A donor in a flat parabolic wire and a perpendicular magnetic field

The confinement has ω_x = 4, and B = 0.5 lies along z. In effective atomic units and without spin, H = ½(p + A)² + 8x² − 1/r, with A = (0, ½x). Enclose E, the lowest level with odd parity under (x, y) → (−x, −y), in the 2D continuum.

Bounds, including intermediate ones, are rounded outwards (lower ones down, upper ones up). Gaps and percentages come from the printed numbers.

Expanded, H = H₀ − 1/r with H₀ = ½p² + 8.125x² + ½x p_y. Its normal modes have Ω⁴ − 16.25Ω² = 0, or Ω = 0 and 4.031. So its spectrum in the sector starts at E₀ ≈ 2.016.

By the diamagnetic inequality, 0.43(p + A)² − 1/r ≥ −2/0.86. The rest of H is at least 0.7491, so E ≥ −1.5765. Giving 0.205p² to the attraction puts its level n = 3/2 at −(2/9)/0.41. Then H₀ − 0.205p² has Ω⁴ − 9.5875Ω² = 0, or Ω = 0 and 3.09637, so it's at least 1.5481. Together, E ≥ 1.0060. From above, the trial function r e^(−λr) with n, m = 3/2, −1 has ⟨H⟩ = 0.5λ² − (2/3)λ − 0.25 + 20.3125/λ², and λ = 2.7 gives E ≤ 4.3814.

To prove E ≥ ε, show that H − ε has no negative eigenvalue. For a share t of the kinetic energy, write H − ε = [t(p² + λ²)/2 − 1/r] + W. The bracket is diagonal in the Sturmians, which are Coulomb functions with the common exponent λ and ⟨1/r⟩ = 1. Its entries are tλn − 1, with n = radial nodes + |m| + ½, so only the first few are negative. If W ≥ 0, then W ≥ WP(PWP)⁻¹PW for any projector P (Aronszajn), and with P on a few Sturmians that leaves a finite matrix.

Now P takes all Sturmians with n ≤ N. The upper bound is Rayleigh–Ritz's in the same shells, with its own λ, and both are checked in interval arithmetic.
N | functions | λ | t | lower | upper | gap/binding | seconds, given λ
3/2 | 2 | 3 | 0.16 | 1.12 | 3.1 | 4.7 | 0.01
5/2 | 4 | 2.2 | 0.22 | 1.24 | 2.8 | 3.7 | 0.01
7/2 | 8 | 3 | 0.13 | 1.29 | 2.04 | 1.8 | 0.01
11/2 | 18 | 4 | 0.067 | 1.38 | 1.79 | 0.98 | 0.02
15/2 | 32 | 4 | 0.059 | 1.46 | 1.689 | 0.55 | 0.02
21/2 | 60 | 4 | 0.054 | 1.519 | 1.639 | 0.29 | 0.03
29/2 | 112 | 4 | 0.049 | 1.562 | 1.609 | 0.11 | 0.04
41/2 | 220 | 5 | 0.031 | 1.5874 | 1.5986 | 0.027 | 0.09
57/2 | 420 | 5 | 0.031 | 1.5955 | 1.59687 | 0.0033 | 0.3
73/2 | 684 | 5 | 0.031 | 1.59651 | 1.59672 | 5.0e-4 | 1
With E₀ ≈ 2.015564, the binding energy obeys 0.41884 ≤ E₀ − E ≤ 0.41906, and relative gaps use its lower end. The earlier lower bounds fall short of the best upper one by 758% (diamagnetic inequality) and 141% (shared kinetic energy).

Keeping only the lowest angular momenta, at N = 41/2 and the same λ, with t searched afresh:
max abs(m) | its weight in ψ at N = 73/2 (uncertified) | lower | upper
1 | 0.6704 | 1.10 | 2.7
3 | 0.2120 | 1.28 | 1.98
5 | 0.0730 | 1.40 | 1.77
7 | 0.0269 | 1.47 | 1.679
9 | 0.0104 | 1.515 | 1.639

The best Ritz function's moments (uncertified), with the first trial's in brackets, are ⟨1/r⟩ ≈ 0.759 (1.80), ⟨x²⟩ ≈ 0.122 (0.343), ⟨y²⟩ ≈ 4.02 (0.343) and ⟨L_z⟩ ≈ 0.0169 (−1.00).

Other levels, bounded the same way:
sector | level | lower | upper | level − E ≥ | ≤
even m | 1 | −1.14826 | −1.14825 | −2.74498 | −2.74476

Varying a factor on the confining frequencies:
factor | E₀ | binding at least | at most
0.3 | 0.65 | 0.40697 | 0.40698
0.7 | 1.422 | 0.40981 | 0.41009
1 | 2.016 | 0.41884 | 0.41906
1.4 | 2.811 | 0.4278 | 0.4335